Frustrating spins 1/2 and 1 on a 10-site fragment of the face-centred cubic lattice

Sites 1, 5…10 have spin s = 1; sites 2, 3, 4 have spin s = 1/2. H = Σ J Sᵢ·Sⱼ over 13 bonds:
J = 1 on 1–2, 1–3, 2–4, 2–7, 2–9, 3–4, 3–8, 3–10, 4–5, 4–6
J = x on 1–4, 7–9, 8–10
As x rises from 0, bound the first point x* at which the ground state's total spin changes.

Bounds are rounded outwards (lower ones down, upper ones up), and the intercepts and slopes of the states' lines are rounded up. Percentages come from the printed bounds.

Write H = A + xB. For x ≤ 0, Lieb–Mattis applies to the sublattices {1,4,7,8,9,10} and {2,3,5,6}, of spins 5×1 + 1/2 = 11/2 and 2×1/2 + 2×1 = 3, so S = 5/2. Let E be the lowest energy with S = 5/2, and F that of the other 8 sectors. Certified diagonalization (0.5 s) gives, at x = 0:
S | multiplets | energy ≥ | slope ⟨B⟩ ≤
1/2 | 450 | −5.412 | 2.462
3/2 | 708 | −5.635 | 2.442
5/2 | 707 | −5.845 | 2.435
7/2 | 525 | −5.741 | 2.343
9/2 | 300 | −5.594 | 2.201
11/2 | 131 | −5.380 | 1.965
The 3 sectors left out have energy ≥ −3.642.

Split B into solvable pieces:
  S₁·S₄ ≥ −(1/2)×(1 + 1) = −1
  S₇·S₉ ≥ −1×(1 + 1) = −2; likewise S₈·S₁₀
So B ≥ −1 − 2×2 = −5. By Weyl, F ≥ −5.741 − 5x while E's state at x = 0 gives E ≤ −5.844 + 2.435x, so x* ≥ 0.103/7.435 ≥ 0.0138.

E and F are concave, so they lie above their chords and below their states' lines ⟨A⟩ + x⟨B⟩. The spin holds while one of E's lines is under F's chords, and has changed once one of F's lines is under E's chords. A coarse scan first finds the spin changed at x = 0.5, so start there.
x = 0.5: E ≥ −5.55 with line −4.589 − 1.919x, and F ≥ −5.617 (S = 1/2) with line −4.827 − 1.577x.
  −5.844 + 2.435x minus F's chord is −0.103 at 0 and 0.9905 at 0.5, so x* ≥ 0.5×0.103/1.0935 ≥ 0.047.
  −4.827 − 1.577x minus E's chord is 1.018 at 0 and −0.0655 at 0.5, so x* ≤ 0.5×1.018/1.0835 ≤ 0.47.
x = 0.3: E ≥ −5.176 with line −4.627 − 1.826x, and F ≥ −5.304 (S = 1/2) with line −4.835 − 1.557x.
  −5.844 + 2.435x minus F's chord is −0.103 at 0 and 0.1905 at 0.3, so x* ≥ 0.3×0.103/0.2935 ≥ 0.10.
  −4.835 − 1.557x minus E's chord is 1.01 at 0 and −0.1261 at 0.3, so x* ≤ 0.3×1.01/1.1361 ≤ 0.27.
x = 0.2: E ≥ −5.36 with line −5.841 + 2.414x, and F ≥ −5.277 (S = 7/2) with line −5.735 + 2.296x.
  [0, 0.2] is safe: at worst, at 0.2, −5.358 < −5.277.
  −5.841 + 2.414x minus F's chord is −0.0812 at 0.2 and 0.1872 at 0.3, so x* ≥ 0.2 + 0.1×0.0812/0.2684 ≥ 0.230.
  −4.835 − 1.557x minus E's chord is 0.2136 at 0.2 and −0.1261 at 0.3, so x* ≤ 0.2 + 0.1×0.2136/0.3397 ≤ 0.263.
x = 0.25: E ≥ −5.239 with line −5.84 + 2.407x, and F ≥ −5.228 (S = 3/2) with line −5.332 + 0.422x.
  [0.2, 0.25] is safe: at worst, at 0.25, −5.238 < −5.228.
  −5.84 + 2.407x minus F's chord is −0.01025 at 0.25 and 0.1861 at 0.3, so x* ≥ 0.25 + 0.05×0.01025/0.19635 ≥ 0.2526.
  −4.835 − 1.557x minus E's chord is 0.01475 at 0.25 and −0.1261 at 0.3, so x* ≤ 0.25 + 0.05×0.01475/0.14085 ≤ 0.2553.
x = 0.257: E ≥ −5.2219 with line −5.84 + 2.4055x, and F ≥ −5.2363 (S = 1/2) with line −4.8367 − 1.5545x.
  −5.84 + 2.4055x minus F's chord is −0.010625 at 0.25 and 0.0145135 at 0.257, so x* ≥ 0.25 + 0.007×0.010625/0.0251385 ≥ 0.2529.
  −4.8367 − 1.5545x minus E's chord is 0.013675 at 0.25 and −0.0143065 at 0.257, so x* ≤ 0.25 + 0.007×0.013675/0.0279815 ≤ 0.2535.

So 0.2529 ≤ x* ≤ 0.2535. The width is 0.24% of the lower end, and Weyl's bound reached 5.5% of that end. To first order in x, S = 11/2 would cross at (−5.38 + 5.845)/(2.435 − 1.965) ≈ 0.989. Classical spins start to cant near 0.250. Further diagonalization finds a ground state with S = 1/2 at x = 0.254 and 0.5; S = 3/2 at x = 1, 1.5, 2, 3, 5 and 10.